A one-dimensional cluster A₃B₂ with contact forces

The real line holds three bosons A of mass 2 and two bosons B of mass 5. H = Σpᵢ²/2mᵢ + Σgᵢⱼδ(xᵢ − xⱼ) over ten pairs (ħ = 1), where g(AA) = −3, g(AB) = −2 and g(BB) = −4. Is A₃B₂ stable, and where is the bottom E of its spectrum?

Decimal bounds, including those on the margin of stability, are rounded outwards (lower ones down, upper ones up). Percentages come from the printed bounds.

A pair of reduced mass μ has the cusp exp(−κ|x|), with κ = −μg: κ(AA) = 3 × 1 = 3, κ(AB) = 2 × 10/7 = 20/7 and κ(BB) = 4 × 5/2 = 10. So A₂ is bound at −½ × 3 × 3 = −9/2, AB is bound at −½ × 20/7 × 2 = −20/7 and B₂ is bound at −½ × 10 × 4 = −20.

Hall–Post: the internal kinetic energy is the sum of the pairs' relative ones with weights (mᵢ + mⱼ)/16, and each weight divides that pair's energy. That gives E ≥ −3 × (9/2)/(1/4) − 6 × (20/7)/(7/16) − 20/(5/8) = −6134/49 ≥ −125.1837.

Barta: E is at least the least Hψ/ψ of any positive ψ. The product ψ of the ten cusps cancels every δ, and decays in each gap at the rate a = Σκ of the pairs spanning it. With vᵢ = −∂ᵢ ln ψ/mᵢ, the six orderings up to reflection have
ordering | a | v | Hψ/ψ = −Σ½mv² | probability
AAABB | 82/7, 122/7, 120/7, 130/7 | −41/7, −20/7, 1/7, −2/7, 26/7 | −1681/49 − 400/49 − 1/49 − 10/49 − 1690/49 = −3782/49 | 0.2599
AABAB | 82/7, 122/7, 172/7, 130/7 | −41/7, −20/7, −10/7, 3, 26/7 | −1681/49 − 400/49 − 250/49 − 9 − 1690/49 = −4462/49 | 0.1814
AABBA | 82/7, 122/7, 172/7, 82/7 | −41/7, −20/7, −10/7, 18/7, 41/7 | −1681/49 − 400/49 − 250/49 − 810/49 − 1681/49 = −4822/49 | 0.2875
ABAAB | 82/7, 172/7, 172/7, 130/7 | −41/7, −18/7, 0, 3, 26/7 | −1681/49 − 810/49 − 9 − 1690/49 = −4622/49 | 0.1286
ABABA | 82/7, 172/7, 172/7, 82/7 | −41/7, −18/7, 0, 18/7, 41/7 | −1681/49 − 810/49 − 810/49 − 1681/49 = −4982/49 | 0.1020
BAAAB | 130/7, 172/7, 172/7, 130/7 | −26/7, −3, 0, 3, 26/7 | −1690/49 − 9 − 9 − 1690/49 = −4262/49 | 0.0406
The least value, in ABABA, proves E ≥ −4982/49 ≥ −101.6735. The probabilities go as 1/Πa, halved for ABABA and BAAAB with no separate mirror image, and averaging with their unrounded values gives E ≤ −90.9027.

The v need not be a gradient. Squaring ∂ᵢ + mᵢvᵢ proves E ≥ −max Σ½mv² whenever the separation speeds of two neighbours, before and after their exchange, add up to at least −2g: 6 for AA, 4 for AB and 8 for BB. The optimum rounds to this, with v reversed and negated in mirror images.
ordering | v | Σ½mv²
AAABB | −6.34, −3.34, −0.34, 0, 4 | 91.4668
AABAB | −6, −3, −1.21, 2.45, 3.83 | 91.335
AABBA | −5.8, −2.8, −1.34, 2.66, 5.28 | 91.5364
ABAAB | −5.67, −2.5, −0.29, 2.71, 3.81 | 91.49235
ABABA | −5.44, −2.54, 0, 2.54, 5.44 | 91.4452
BAAAB | −3.83, −3, 0, 3, 3.83 | 91.3445
In AABBA, for instance, AA has 2 × 3 = 6, AB has 1.46 + 2.54 = 4 with ABABA, BB has 2 × 4 = 8 and BA has 2.62 + 1.38 = 4 with AABAB. Hence E ≥ −91.5364.

For an upper bound, let the rate in a gap depend freely on the two groups that it separates: a = 11.5 for A–A₂B₂, 19.2 for B–A₃B, 17.7 for A₂–AB₂, 24.4 for AB–A₂B and 18.6 for B₂–A₃.
ordering | probability, rounded to sum to 1 | v | Σ½mv² | contacts Σga
AAABB | 0.2372 | −5.75, −3.1, −0.45, −0.12, 3.84 | 79.78 | −34.5 − 53.1 − 37.2 − 76.8 = −201.6
AABAB | 0.1809 | −5.75, −3.1, −1.34, 2.6, 3.84 | 90.79 | −34.5 − 35.4 − 48.8 − 38.4 = −157.1
AABBA | 0.3019 | −5.75, −3.1, −1.34, 2.58, 5.75 | 96.87 | −34.5 − 35.4 − 97.6 − 23 = −190.5
ABAAB | 0.1312 | −5.75, −2.58, 0, 2.6, 3.84 | 93.33 | −23 − 48.8 − 73.2 − 38.4 = −183.4
ABABA | 0.1095 | −5.75, −2.58, 0, 2.58, 5.75 | 99.41 | −23 − 48.8 − 48.8 − 23 = −143.6
BAAAB | 0.0393 | −3.84, −2.6, 0, 2.6, 3.84 | 87.25 | −38.4 − 73.2 − 73.2 − 38.4 = −223.2
The unrounded entries give E ≤ −91.1626, and sums of 3, 8 and 24 such functions, with identical particles told apart and then symmetrized, give −91.2389, −91.2939 and −91.3154 (7.1 s).

Against E ≤ −91.3154, relative gaps are 37% for Hall–Post, 11% for Barta and 0.16% for the unrounded v, whose bound is −91.4619 (20 ms). Uncertified, the optimum's multipliers (and the trial state) give probability 0.321 (0.312) to AABBA, 0.212 (0.224) to AAABB and 0.177 (0.178) to AABAB, the trial state's three likeliest orderings, while ⟨δ⟩ is 5.97 (5.93) for AA, 6.80 (6.81) for AB and 11.91 (11.91) for BB.

The same bound on the fragments gives thresholds of at least −52.7946 for A + A₂B₂, −38 for B₂ + A₃, at least −37.0799 for B + A₃B, at least −34.9073 for A₂ + AB₂ and at least −16.5781 for AB + A₂B. So A₃B₂ is stable, by at least 38.5208, or about 42% of |E|.